Casimir bounds for Fe₈ as a doubly bridged double cubane

All 8 sites are Fe³⁺ (s = 5/2). H = Σ J Sᵢ·Sⱼ over 14 bonds (model values, cm⁻¹):
J = 50 on 1–3, 1–4, 2–3, 2–4, 5–7, 5–8, 6–7, 6–8
J = 10 on 1–2, 3–4, 3–6, 4–5, 5–6, 7–8
Bound E₀, the lowest of its 1,679,616 energies, by splitting H into solvable pieces.

Bounds are rounded outwards (lower ones down, upper ones up). Gaps, the slack and its shares come from the printed numbers.

If H is a sum of pieces, E₀ is at least the sum of their lowest eigenvalues. S(A) sums the spins on the sites A, so S(A)² = Σ s(s+1) + 2Σ Sᵢ·Sⱼ. Two such spins of sizes a and b, coupled to c (written a ⊗ b → c), have S(A)·S(B) = [c(c+1) − a(a+1) − b(b+1)]/2. Images are under the 16 symmetries generated by (7 8), (3 4)(5 6), (1 2) and (1 7)(2 8)(3 5)(4 6).

Minimizing each bond, E₀ ≥ −6×10×(5/2)×(5/2 + 1) − 8×50×(5/2)×(5/2 + 1) = −4025. That would need S₃·S(1,2,4,6) = −4×8.75 = −35, below its minimum −27.5.

A star is a site with some of its neighbours. A linear program shares the couplings among stars:
  5 S₃·S(1,2,4,6) ≥ −5×(5/2)×(10 + 1) = −137.5; likewise S₄·S(1,2,3,5), S₅·S(4,6,7,8) and S₆·S(3,5,7,8)
  5 S₁·S(2,3,4) ≥ −5×(5/2)×(15/2 + 1) = −106.25; likewise S₂·S(1,3,4), S₇·S(5,6,8) and S₈·S(5,6,7)
  40 S₁·S(3,4) ≥ −40×(5/2)×(5 + 1) = −600; likewise S₂·S(3,4), S₇·S(5,6) and S₈·S(5,6)
Pairs in several pieces get their full J: 2×5 = 10 on 1–2, 3–4, 3–6; 40 + 2×5 = 50 on 1–3 (and pairs equivalent by symmetry). So E₀ ≥ −4×137.5 − 4×106.25 − 4×600 = −3375. No weights do better: ⟨Sᵢ·Sⱼ⟩ = −6.25 on 1–2, 3–4, 3–6, 4–5, 5–6, 7–8; −7.5 on 1–3, 1–4, 2–3, 2–4, 5–7, 5–8, 6–7, 6–8 obeys all such inequalities at this energy. But it makes S(1,2,3,4)² = 35 + 2×(−2×6.25 − 4×7.5) = −50, below its minimum 0.

Adding triangles and tetrahedra:
  5 S(1,2,3,4)² ≥ 0; likewise S(5,6,7,8)²
  5 S₃·S(1,2,6) ≥ −5×(5/2)×(15/2 + 1) = −106.25; likewise S₄·S(1,2,5), S₅·S(4,7,8) and S₆·S(3,7,8)
  35 S₁·S(3,4) ≥ −35×(5/2)×(5 + 1) = −525; likewise S₂·S(3,4), S₇·S(5,6) and S₈·S(5,6)
Pairs in several pieces get their full J: 35 + 10 + 5 = 50 on 1–3; 2×5 = 10 on 3–6 (and pairs equivalent by symmetry). Subtract the squares' s(s+1) terms, 40×8.75 = 350. So E₀ ≥ −4×106.25 − 4×525 − 350 = −2875. Bicliques such as S(1,2)·S(3,4) gain nothing.

Any state's mean energy bounds E₀ from above. A collinear state with 3, 4, 7, 8 down frustrates 1–2, 3–4, 5–6, 7–8 and gives −8×312.5 − 2×62.5 + 4×62.5 = −2375. In a coupled state Sᵢ acts as gᵢS(A) (projection theorem), with g = 1 at first. Joining A to B adds the energy K times the product S(A)·S(B), where K = Σ J gᵢgⱼ over the bonds between them:
  Align S(1,2) to 5: g = 1/2, inner bonds 10×6.25 = 62.5.
  Align S(3,4) to 5: g = 1/2, inner bonds 10×6.25 = 62.5.
  Align S(5,6) to 5: g = 1/2, inner bonds 10×6.25 = 62.5.
  Align S(7,8) to 5: g = 1/2, inner bonds 10×6.25 = 62.5.
  S(5,6) with S(7,8), 5 ⊗ 5 → 0: product (0 − 30 − 30)/2 = −30, K = 4×50×(1/2)×(1/2) = 50, energy −1500.
  S(1,2) with S(3,4), 5 ⊗ 5 → 0: product (0 − 30 − 30)/2 = −30, K = 4×50×(1/2)×(1/2) = 50, energy −1500.
So E₀ ≤ 4×62.5 − 2×1500 = −2750, with S = 0.

method | certified E₀ | relative gap to −2806.1
14 bonds | ≥ −4025.0 | 43%
+ 60 stars | ≥ −3375.0 | 20%
+ 10 triangles and tetrahedra | ≥ −2875.0 | 2.5%
+ 7 bicliques | ≥ −2875.0 | 2.5%
+ mixtures of S(A)², S(B)², S(A)·S(B) (<0.1 s) | ≥ −2875.0 | 2.5%
SDP, ⟨O†O⟩ ≥ 0 for O linear in the spins (7 moments, <0.1 s) | ≥ −3325.1 | 18%
SDP, O quadratic (67 moments, 0.1 s) | ≥ −2811.0 | 0.17%
collinear | ≤ −2375.0 | 15%
coupled | ≤ −2750.0 | 2.0%
matrix-product state (21 multiplets kept, S = 0, 1 s) | ≤ −2806.1 | 0

Uncertified ⟨Sᵢ·Sⱼ⟩, averaged over images, in the matrix-product state (coupled state in brackets): 6.25 (6.25) on 1–2, −7.41 (−7.50) on 1–3, 6.24 (6.25) on 3–4, −4.50 (0.00) on 3–6. The last split's slack, −2806.1 + 2875 = 68.9, divides among its pieces by how far their means in that state (from unrounded correlations) exceed their minima:
piece | mean | minimum | share with images
5 S₃·S(1,2,6) | −96.65 | −106.25 | 56%
35 S₁·S(3,4) | −519.03 | −525 | 35%
5 S(1,2,3,4)² | 3.3 | 0 | 10%
Rounding makes the shares total 101%.